A lower bound worked in full for phosphirane (C₂H₅P) with C1–H2 and C2–H3 at 1.6 Å, (4e, 4o)

The model geometry is Cs, with these bond lengths in Å: C1–C2 1.49; each C–P 1.86; C1–H1, C2–H4 1.09; C1–H2, C2–H3 1.09; P–H5 1.43. Angles: H1–C1–C2 118°, H2–C1–C2 118°, H5–P–C1 95°. Dihedrals: P–C1–C2–H3 −107°, H1–C1–C2–P −110°, H5–P–C1–C2 about −92°. From there C1–H2 and C2–H3 are set to 1.6 Å, the pieces moving rigidly. H is the Coulomb Hamiltonian of 4 electrons in the 4 natural orbitals of a ¹A′ CASSCF/cc-pVDZ solution, with 14 inner orbitals (10 a′, 4 a″) kept full.

Orbitals (Cs labels; main atomic weights):
1 (a′): σ(C1–H2, C2–H3); C 2p 48%, H2/H3 1s 43%
2 (a″): σ(C1–H2, C2–H3); H2/H3 1s 54%, C 2p 36%
3 (a′): σ*(C1–H2, C2–H3); H2/H3 1s 56%, C 2p 32%
4 (a″): σ*(C1–H2, C2–H3); H2/H3 1s 46%, C 2p 39%

With E_pq = Σ_σ a†_pσ a_qσ, and leaving out the constant energy of the nuclei and inner orbitals, H = Σ h_pq E_pq + ½ Σ (pq|rs)(E_pq E_rs − δ_qr E_ps). The integrals below, rounded to whole millihartrees (mEh), define this finite model, whose lower bounds say nothing about the continuum. Those not related to them by permutation symmetry are zero.
h₁₁ = −1464, h₂₂ = −1401, h₃₃ = −1083, h₄₄ = −1030, h₁₃ = −49, h₂₄ = −42
(11|11) = 371, (22|22) = 377, (33|33) = 388, (44|44) = 402, (11|22) = 371, (11|33) = 369, (11|44) = 376, (22|33) = 372, (22|44) = 379, (33|44) = 392
(12|12) = 159, (13|13) = 91, (14|14) = 72, (23|23) = 81, (24|24) = 94, (34|34) = 180
(11|13) = 17, (11|24) = 20, (12|14) = −1, (12|23) = −33, (12|34) = 161, (13|22) = −2, (13|24) = 91, (13|33) = 1, (13|44) = 17, (14|23) = 73, (14|34) = −2, (22|24) = 3, (23|34) = −36, (24|33) = 2, (24|44) = 21

Enclose its lowest singlet energy E by a trial state and a certificate short enough to check.

Energy bounds are rounded outwards (lower ones down, upper ones up), and floors on eigenvalues and the certificate's constant are rounded down. Gaps come from the printed energies.

The determinant Φ with occupations |2200⟩ has E₀ = 2h₁₁ + 2h₂₂ + (11|11) + (22|22) + 4(11|22) − 2(12|12) = −3816. These orthogonal functions have its spin:
E₃₁E₄₂Φ, with squared norm 4 and coupling to Φ 4(13|24) − 2(14|23) = 218
E₃₂²Φ/2, with coupling to Φ (23|23) = 81, lies −2h₂₂ + 2h₃₃ − (22|22) + (33|33) − 4(11|22) + 4(11|33) + 2(12|12) − 2(13|13) = 775 above it
E₄₁²Φ/2, with coupling to Φ (14|14) = 72
E₄₂²Φ/2, with coupling to Φ (24|24) = 94
E₃₁²Φ/2, with coupling to Φ (13|13) = 91
On Φ and these, H − E₀ has the lower triangle [0; 218, 4144; 81, −468, 775; 72, −468, 0, 1061; 94, 42, 180, 159, 961; 91, 42, 159, 180, 0, 939]. The coefficients 1, −0.07, −0.12, −0.08, −0.06, −0.06 give E ≤ −3816 − 42.8464/1.0476 ≤ −3856.89. Full CI, which is numerically exact, gives E ≤ −3884.432, so the correlation energy E₀ − E is 68.432 mEh.

On 4 electrons, H is a sum over pairs of K = (h + h′)/3 + v, where h and h′ act on the pair's two electrons and v is their repulsion. A singlet has on average 3 singlet and 3 triplet pairs. Each costs at least K's lowest eigenvalue for its spin (the D condition). The normalized pair 11 has 2×(−1464)/3 + 371 = −605.0, and 12 has (−1464 − 1401)/3 + 371 ± 159. Here are K's blocks, as rounded lower triangles, each with a floor on its eigenvalues that was proved by exact elimination.
Singlet 11, 13, 22, 24, 33, 44: [−605.0; 0.9, −389.0; 159.0, −46.7, −557.0; −1.4, 234.0, −15.6, −337.3; 91.0, −21.7, 81.0, −50.9, −334.0; 72.0, −2.8, 94.0, 9.9, 180.0, −284.7] ≥ −746.2
Singlet 12, 14, 23, 34: [−425.0; 5.0, −383.3; −51.3, 252.0, −375.0; 164.0, −1.3, −48.0, −132.3] ≥ −638.7
Triplet 12, 14, 23, 34: [−743.0; 7.0, −527.3; −14.7, 70.0, −537.0; 18.0, 2.7, −24.0, −492.3] ≥ −745.8
Triplet 13, 24: [−571.0; 88.0, −525.3] ≥ −639.1
So E ≥ −3×746.2 − 3×745.8 = −4476.0, a gap of 864% of the correlation energy.

Holes give the Q condition. The full shell has the Fock elements F₁₁ = −1464 + 371 + 2×371 − 159 + 2×369 − 91 + 2×376 − 72 = 817, F₂₂ = −1401 + 377 + 2×371 − 159 + 2×372 − 81 + 2×379 − 94 = 886, F₃₃ = −1083 + 388 + 2×369 − 91 + 2×372 − 81 + 2×392 − 180 = 1219, F₄₄ = −1030 + 402 + 2×376 − 72 + 2×379 − 94 + 2×392 − 180 = 1320, F₁₃ = 34 and F₂₄ = 63, and the energy tr(h + F) = −736. Its 4 holes have −F for h and the same repulsion, and form 3 singlet and 3 triplet pairs.
Singlet 11, 13, 22, 24, 33, 44: [−173.7; 8.0, −218.7; 159.0, −46.7, −213.7; −1.4, 234.0, −25.5, −262.3; 91.0, −14.6, 81.0, −50.9, −424.7; 72.0, −2.8, 94.0, 0, 180.0, −478.0] ≥ −638.1
Singlet 12, 14, 23, 34: [−37.7; −2.0, −264.3; −46.3, 252.0, −248.7; 164.0, 3.7, −55.0, −274.3] ≥ −515.7
Triplet 12, 14, 23, 34: [−355.7; 0, −408.3; −19.7, 70.0, −410.7; 18.0, 7.7, −17.0, −634.3] ≥ −637.4
Triplet 13, 24: [−400.7; 88.0, −450.3] ≥ −517.0
So E ≥ −736 − 3×638.1 − 3×637.4 = −4562.5, a gap of 991%.

Subtracting squares first does better. Let γ_pq = ⟨E_pq⟩ and Γ_pq,rs = Σ_στ ⟨a†_pσ a†_qτ a_sτ a_rσ⟩ = Γ_qp,sr = Γ_rs,pq in a real state, so that ⟨H⟩ = Σ h_pq γ_pq + ½ Σ (pr|qs) Γ_pq,rs. ‖B‖² is ⟨B†B⟩ summed over any spin components, P†_pq = a†_p↑a†_q↓ + a†_q↑a†_p↓ (one term if p = q), and σ_pq = a†_p σ a_q with Pauli's matrices.
s₁ = ‖P†₁₂ − 0.33P†₂₃ + 0.21P†₃₄ − 0.17P†₁₄‖² = 2.3638 − 1.0289γ₁₁ − 1.1089γ₂₂ − 0.153γ₃₃ − 0.073γ₄₄ + 0.7314γ₁₃ + 0.4786γ₂₄ + Γ₁₂,₁₂ + Γ₁₂,₂₁ + 0.0289Γ₁₄,₁₄ + 0.0289Γ₁₄,₄₁ + 0.1089Γ₂₃,₂₃ + 0.1089Γ₂₃,₃₂ + 0.0441Γ₃₄,₃₄ + 0.0441Γ₃₄,₄₃ − 0.34Γ₁₂,₁₄ − 0.66Γ₁₂,₂₃ − 0.66Γ₁₂,₃₂ + 0.42Γ₁₂,₃₄ − 0.34Γ₁₂,₄₁ + 0.42Γ₁₂,₄₃ + 0.1122Γ₁₄,₂₃ + 0.1122Γ₁₄,₃₂ − 0.0714Γ₁₄,₃₄ − 0.0714Γ₁₄,₄₃ − 0.1386Γ₂₃,₃₄ − 0.1386Γ₂₃,₄₃
s₂ = ‖P†₂₂ + 0.9P†₁₁ + 0.22P†₃₃ + 0.18P†₄₄‖² = 1.8908 − 0.81γ₁₁ − γ₂₂ − 0.0484γ₃₃ − 0.0324γ₄₄ + 0.405Γ₁₁,₁₁ + 0.5Γ₂₂,₂₂ + 0.0242Γ₃₃,₃₃ + 0.0162Γ₄₄,₄₄ + 0.9Γ₁₁,₂₂ + 0.198Γ₁₁,₃₃ + 0.162Γ₁₁,₄₄ + 0.22Γ₂₂,₃₃ + 0.18Γ₂₂,₄₄ + 0.0396Γ₃₃,₄₄
s₃ = ‖σ₁₁ + 0.85σ₁₃ − 0.5σ₂₄‖² = 3γ₁₁ + 2.1675γ₃₃ + 0.75γ₄₄ + 5.1γ₁₃ − 3Γ₁₁,₁₁ − 1.445Γ₁₃,₁₃ − 0.7225Γ₁₃,₃₁ − 0.5Γ₂₄,₂₄ − 0.25Γ₂₄,₄₂ − 5.1Γ₁₁,₁₃ + Γ₁₂,₁₄ + 2Γ₁₂,₄₁ + 1.7Γ₁₄,₂₃ + 0.85Γ₁₄,₃₂
s₄ = ‖E₂₄ + 0.68E₁₃ + 0.27E₃₁ + 0.21E₄₂‖² = 0.0729γ₁₁ + 0.0441γ₂₂ + 0.4624γ₃₃ + γ₄₄ + 0.5353Γ₁₃,₃₁ + 1.0441Γ₂₄,₄₂ + 0.3672Γ₁₁,₃₃ + 0.8256Γ₁₂,₃₄ + 1.4734Γ₁₄,₃₂ + 0.42Γ₂₂,₄₄
s₅ = ‖P†₁₃ − 0.82P†₂₂ + 0.59P†₂₄‖² = 3.3686 − γ₁₁ − 1.0205γ₂₂ − γ₃₃ − 0.3481γ₄₄ + 0.9676γ₂₄ + Γ₁₃,₁₃ + Γ₁₃,₃₁ + 0.3362Γ₂₂,₂₂ + 0.3481Γ₂₄,₂₄ + 0.3481Γ₂₄,₄₂ − 1.64Γ₁₃,₂₂ + 1.18Γ₁₃,₂₄ + 1.18Γ₁₃,₄₂ − 0.9676Γ₂₂,₂₄
s₆ = ‖P†₁₄ + 0.99P†₂₃ + 0.48P†₁₂ + 0.09P†₃₄‖² = 4.4372 − 1.2304γ₁₁ − 1.2105γ₂₂ − 0.9882γ₃₃ − 1.0081γ₄₄ − 1.1304γ₁₃ − 1.1382γ₂₄ + 0.2304Γ₁₂,₁₂ + 0.2304Γ₁₂,₂₁ + Γ₁₄,₁₄ + Γ₁₄,₄₁ + 0.9801Γ₂₃,₂₃ + 0.9801Γ₂₃,₃₂ + 0.0081Γ₃₄,₃₄ + 0.0081Γ₃₄,₄₃ + 0.96Γ₁₂,₁₄ + 0.9504Γ₁₂,₂₃ + 0.9504Γ₁₂,₃₂ + 0.0864Γ₁₂,₃₄ + 0.96Γ₁₂,₄₁ + 0.0864Γ₁₂,₄₃ + 1.98Γ₁₄,₂₃ + 1.98Γ₁₄,₃₂ + 0.18Γ₁₄,₃₄ + 0.18Γ₁₄,₄₃ + 0.1782Γ₂₃,₃₄ + 0.1782Γ₂₃,₄₃
s₇ = ‖E₁₄ + 0.93E₂₃ + 0.12E₃₂ + 0.11E₄₁‖² = 0.0121γ₁₁ + 0.0144γ₂₂ + 0.8649γ₃₃ + γ₄₄ + 1.0121Γ₁₄,₄₁ + 0.8793Γ₂₃,₃₂ + 0.22Γ₁₁,₄₄ + 0.4446Γ₁₂,₄₃ + 1.8864Γ₁₃,₄₂ + 0.2232Γ₂₂,₃₃
s₈ = ‖P†₁₁ − 0.9P†₂₂ + 0.06P†₄₄ − 0.04P†₃₃‖² = 1.8152 − γ₁₁ − 0.81γ₂₂ − 0.0016γ₃₃ − 0.0036γ₄₄ + 0.5Γ₁₁,₁₁ + 0.405Γ₂₂,₂₂ + 0.0008Γ₃₃,₃₃ + 0.0018Γ₄₄,₄₄ − 0.9Γ₁₁,₂₂ − 0.04Γ₁₁,₃₃ + 0.06Γ₁₁,₄₄ + 0.036Γ₂₂,₃₃ − 0.054Γ₂₂,₄₄ − 0.0024Γ₃₃,₄₄

In ⟨H⟩ − 143s₁ − 170.5s₂ − 5s₃ − 57s₄ − 38.3s₅ − 41s₆ − 26s₇ − 3s₈, these coefficients change:
constant: −2.3638×143 − 1.8908×170.5 − 3.3686×38.3 − 4.4372×41 − 1.8152×3 ≥ −976.8
γ₁₁: −1464 + 1.0289×143 + 0.81×170.5 − 3×5 − 0.0729×57 + 38.3 + 1.2304×41 − 0.0121×26 + 3 ≈ −1106.49
γ₂₂: −1401 + 1.1089×143 + 170.5 − 0.0441×57 + 1.0205×38.3 + 1.2105×41 − 0.0144×26 + 0.81×3 ≈ −983.67
γ₃₃: −1083 + 0.153×143 + 0.0484×170.5 − 2.1675×5 − 0.4624×57 + 38.3 + 0.9882×41 − 0.8649×26 + 0.0016×3 ≈ −1033.73
γ₄₄: −1030 + 0.073×143 + 0.0324×170.5 − 0.75×5 − 57 + 0.3481×38.3 + 1.0081×41 − 26 + 0.0036×3 ≈ −1046.11
γ₁₃: −98 − 0.7314×143 − 5.1×5 + 1.1304×41 ≈ −181.74
γ₂₄: −84 − 0.4786×143 − 0.9676×38.3 + 1.1382×41 ≈ −142.83
Γ₁₁,₁₁: 185.5 − 0.405×170.5 + 3×5 − 0.5×3 ≈ 129.95
Γ₁₂,₁₂: 371 − 143 − 0.2304×41 ≈ 218.55
Γ₁₂,₂₁: 159 − 143 − 0.2304×41 ≈ 6.55
Γ₁₃,₁₃: 369 + 1.445×5 − 38.3 ≈ 337.93
Γ₁₃,₃₁: 91 + 0.7225×5 − 0.5353×57 − 38.3 ≈ 25.8
Γ₁₄,₁₄: 376 − 0.0289×143 − 41 ≈ 330.87
Γ₁₄,₄₁: 72 − 0.0289×143 − 41 − 1.0121×26 ≈ 0.55
Γ₂₂,₂₂: 188.5 − 0.5×170.5 − 0.3362×38.3 − 0.405×3 ≈ 89.16
Γ₂₃,₂₃: 372 − 0.1089×143 − 0.9801×41 ≈ 316.24
Γ₂₃,₃₂: 81 − 0.1089×143 − 0.9801×41 − 0.8793×26 ≈ 2.38
Γ₂₄,₂₄: 379 + 0.5×5 − 0.3481×38.3 ≈ 368.17
Γ₂₄,₄₂: 94 + 0.25×5 − 1.0441×57 − 0.3481×38.3 ≈ 22.4
Γ₃₃,₃₃: 194 − 0.0242×170.5 − 0.0008×3 ≈ 189.87
Γ₃₄,₃₄: 392 − 0.0441×143 − 0.0081×41 ≈ 385.36
Γ₃₄,₄₃: 180 − 0.0441×143 − 0.0081×41 ≈ 173.36
Γ₄₄,₄₄: 201 − 0.0162×170.5 − 0.0018×3 ≈ 198.23
Γ₁₁,₁₃: 34 + 5.1×5 = 59.5
Γ₁₁,₂₂: 159 − 0.9×170.5 + 0.9×3 = 8.25
Γ₁₁,₃₃: 91 − 0.198×170.5 − 0.3672×57 + 0.04×3 ≈ 36.43
Γ₁₁,₄₄: 72 − 0.162×170.5 − 0.22×26 − 0.06×3 ≈ 38.48
Γ₁₂,₁₄: 40 + 0.34×143 − 5 − 0.96×41 = 44.26
Γ₁₂,₂₃: −66 + 0.66×143 − 0.9504×41 ≈ −10.59
Γ₁₂,₃₂: −4 + 0.66×143 − 0.9504×41 ≈ 51.41
Γ₁₂,₃₄: 182 − 0.42×143 − 0.8256×57 − 0.0864×41 ≈ 71.34
Γ₁₂,₄₁: −2 + 0.34×143 − 2×5 − 0.96×41 = −2.74
Γ₁₂,₄₃: 146 − 0.42×143 − 0.0864×41 − 0.4446×26 ≈ 70.84
Γ₁₃,₂₂: −66 + 1.64×38.3 ≈ −3.19
Γ₁₃,₂₄: 322 − 1.18×38.3 ≈ 276.81
Γ₁₃,₄₂: 146 − 1.18×38.3 − 1.8864×26 ≈ 51.76
Γ₁₄,₂₃: 322 − 0.1122×143 − 1.7×5 − 1.98×41 ≈ 216.28
Γ₁₄,₃₂: 182 − 0.1122×143 − 0.85×5 − 1.4734×57 − 1.98×41 ≈ −3.46
Γ₁₄,₃₄: 34 + 0.0714×143 − 0.18×41 ≈ 36.83
Γ₁₄,₄₃: −4 + 0.0714×143 − 0.18×41 ≈ −1.17
Γ₂₂,₂₄: 6 + 0.9676×38.3 ≈ 43.06
Γ₂₂,₃₃: 81 − 0.22×170.5 − 0.2232×26 − 0.036×3 ≈ 37.58
Γ₂₂,₄₄: 94 − 0.18×170.5 − 0.42×57 + 0.054×3 ≈ 39.53
Γ₂₃,₃₄: −72 + 0.1386×143 − 0.1782×41 ≈ −59.49
Γ₂₃,₄₃: 4 + 0.1386×143 − 0.1782×41 ≈ 16.51
Γ₃₃,₄₄: 180 − 0.0396×170.5 + 0.0024×3 ≈ 173.26
Sharing each, unrounded, among its equal moments gives new integrals, and a new K.
Singlet 11, 13, 22, 24, 33, 44: [−477.76; −0.76, −349.68; 8.25, −2.25, −477.46; −1.41, 164.28, −3.22, −286.02; 36.43, −41.42, 37.58, −50.91, −309.41; 38.48, −2.83, 39.53, −3.97, 173.26, −300.94] ≥ −486.02
Singlet 12, 14, 23, 34: [−471.61; −3.05, −386.11; −9.88, 106.41, −353.84; 71.09, −12.46, −45.29, −134.56] ≥ −486.00
Triplet 12, 14, 23, 34: [−484.72; −0.31, −387.22; −0.71, 109.87, −358.60; 0.25, −11.29, −14.19, −481.28] ≥ −484.78
Triplet 13, 24: [−401.28; 112.52, −330.83] ≥ −483.97
So E ≥ −976.8 − 3×486.02 − 3×484.78 = −3889.20, a gap of 7.0%, and with the short trial state −3889.20 ≤ E ≤ −3856.89.

What each square buys, with the weights optimized afresh each time:
square | E ≥ with those up to it | E ≥ with all but it
s₁ | −4194 | −4178
s₂ | −3975.6 | −4172
s₃ | −3936.7 | −3907.5
s₄ | −3922.1 | −3918.1
s₅ | −3912.0 | −3910.6
s₆ | −3893.2 | −3911.8
s₇ | −3889.9 | −3892.1
s₈ | −3888.7 | −3889.9

A semidefinite program over all squares of aa, a†a† and a†a (DQG) certifies −3884.637 (a gap of 0.30%, in 0.04 s). Adding T1 and T2′, the sums of two squares of cubic operators whose three-electron terms cancel, gives −3884.433 (exact but for rounding).